Gap of an XYZ ferromagnet at its factorizing field on the rectangular lattice

Spins ½ sit on the rectangular lattice (each site has 2 horizontal bonds and 2 vertical bonds). H sums a term h over the bonds: P + (3/2)Q on horizontal bonds and P + Q on vertical bonds, where P projects on 3|↑↑⟩ − 5|↓↓⟩ and Q on the singlet. Bound the least nonzero level Δ in the limit of large tori.

All bounds are rounded outwards (lower ones down, upper ones up). The percentage width comes from the printed bounds.

In Pauli matrices, h = 5/8 − (81/136)XX′ − (21/136)YY′ − (1/8)ZZ′ − (2/17)(Z + Z′) on horizontal bonds and h = 1/2 − (8/17)XX′ − (1/34)YY′ − (2/17)(Z + Z′) on vertical bonds. The two uniform products of |↑⟩ ± (√15/5)|↓⟩ have zero energy, and overlap by 1/4 per site.

Upper bounds. Call one ground state's spin 0 and the orthogonal spin 1. Then h on horizontal bonds gives 01 the energy 81/68 and 11 the energy 2/17, with amplitude −21/68 for 01 ↔ 10 and −√15/17 for 01 ↔ 11; h on vertical bonds gives 01 the energy 16/17 and 11 the energy 2/17, with amplitude −1/17 for 01 ↔ 10 and −√15/17 for 01 ↔ 11. Waves of a few flips become orthogonal to both ground states on large tori. One flip spread evenly over all sites costs 2 × 15/17 + 2 × 15/17 = 60/17. The normalized uniform waves of one flip, two on horizontal bonds and two on vertical bonds have the matrix [[60/17,−2√15/17,−2√15/17], [−2√15/17,213/34,0], [−2√15/17,0,115/17]], whose lowest level gives Δ ≤ 3.40. Bloch waves of all configurations within 1, 2 moves of one flip (3, 13 per cell, 0.04 s) give 3.40, 3.39, and 94.7% of the best one's weight is on single flips. Allowing up to 5 moves gains nothing in the first 3 digits.

Lower bounds come from H² ≥ γH. In H², products of disjoint bonds are ≥ 0, and adjacent ones obey {h,h′} ≥ −c(h + h′), with c set by the worse parity sector of three spins:
horizontal then horizontal, on ↓↑↑, ↑↓↑, ↑↑↓, ↓↓↓: h + h′ = [[69,−51,0,−30], [−51,102,−51,0], [0,−51,69,−30], [−30,0,−30,100]]/68, {h,h′} = [[1836,−3519,3501,−3030], [−3519,5202,−3519,3060], [3501,−3519,1836,−3030], [−3030,3060,−3030,5000]]/4624, c = 0.3549 ≤ 0.355
horizontal then vertical, on ↓↑↑, ↑↓↑, ↑↑↓, ↓↓↓: h + h′ = [[69,−51,0,−30], [−51,85,−34,0], [0,−34,52,−30], [−30,0,−30,100]]/68, {h,h′} = [[918,−1326,1317,−1515], [−1326,1734,−1173,1275], [1317,−1173,612,−1260], [−1515,1275,−1260,2500]]/2312, c = 0.2786 ≤ 0.279
vertical then vertical, on ↑↑↑, ↓↓↑, ↓↑↓, ↑↓↓: h + h′ = [[18,−15,0,−15], [−15,42,−17,0], [0,−17,34,−17], [−15,0,−17,42]]/34, {h,h′} = [[81,−195,255,−195], [−195,425,−357,257], [255,−357,289,−357], [−195,257,−357,425]]/578, c = 4/17
Also h ≤ h² ≤ (3/2)h on horizontal bonds and h² = h on vertical bonds. So the weakest bonds, the horizontal ones, are left with γ = 1 − 4 × 0.279 − 2 × 0.355 ≈ −0.83, which proves nothing.

Knabe's argument squares the star of bonds at each site, which counts each adjacent pair once and each h² twice. The star of 4 has gap ≥ 0.888. Then the weakest bonds, the horizontal ones, are left with γ = 0.888 + 0.888 − 3/2, and Δ ≥ 0.276.
The squares of bonds have gap ≥ 1.37 (a root of 289x⁴ − 3179x³ + 12299x² − 19880x + 11308). Square each instead, correct the count of h², and pay c for the adjacent pairs left over. Then the weakest bonds, the horizontal ones, are left with γ = 2 × 1.37 − 3/2 − 2 × 0.355, and Δ ≥ 0.53.

A semidefinite program instead splits H² − γH, sharing out its nearby products and each P and Q among clusters so that every cluster's operator is ≥ 0:
clusters added | shapes so far | unknown weights | Δ ≥ | seconds
three connected sites | 3 | 8 | fails (≈ −0.52) | 0.01
a site with its neighbours and all their mutual bonds | 4 | 15 | 0.763 | 0.03
loops of 4 sites | 5 | 22 | 1.56 | 0.04
all connected sets of 4 | 13 | 76 | 1.57 | 0.2
all connected sets of 5 | 33 | 324 | 2.03 | 0.6
two loops with a common bond, up to 7 sites | 35 | 352 | 2.61 | 0.9
Without the products of disjoint bonds, the last row would give 0.763.

So 2.61 ≤ Δ ≤ 3.39, a width of 23% of the upper bound.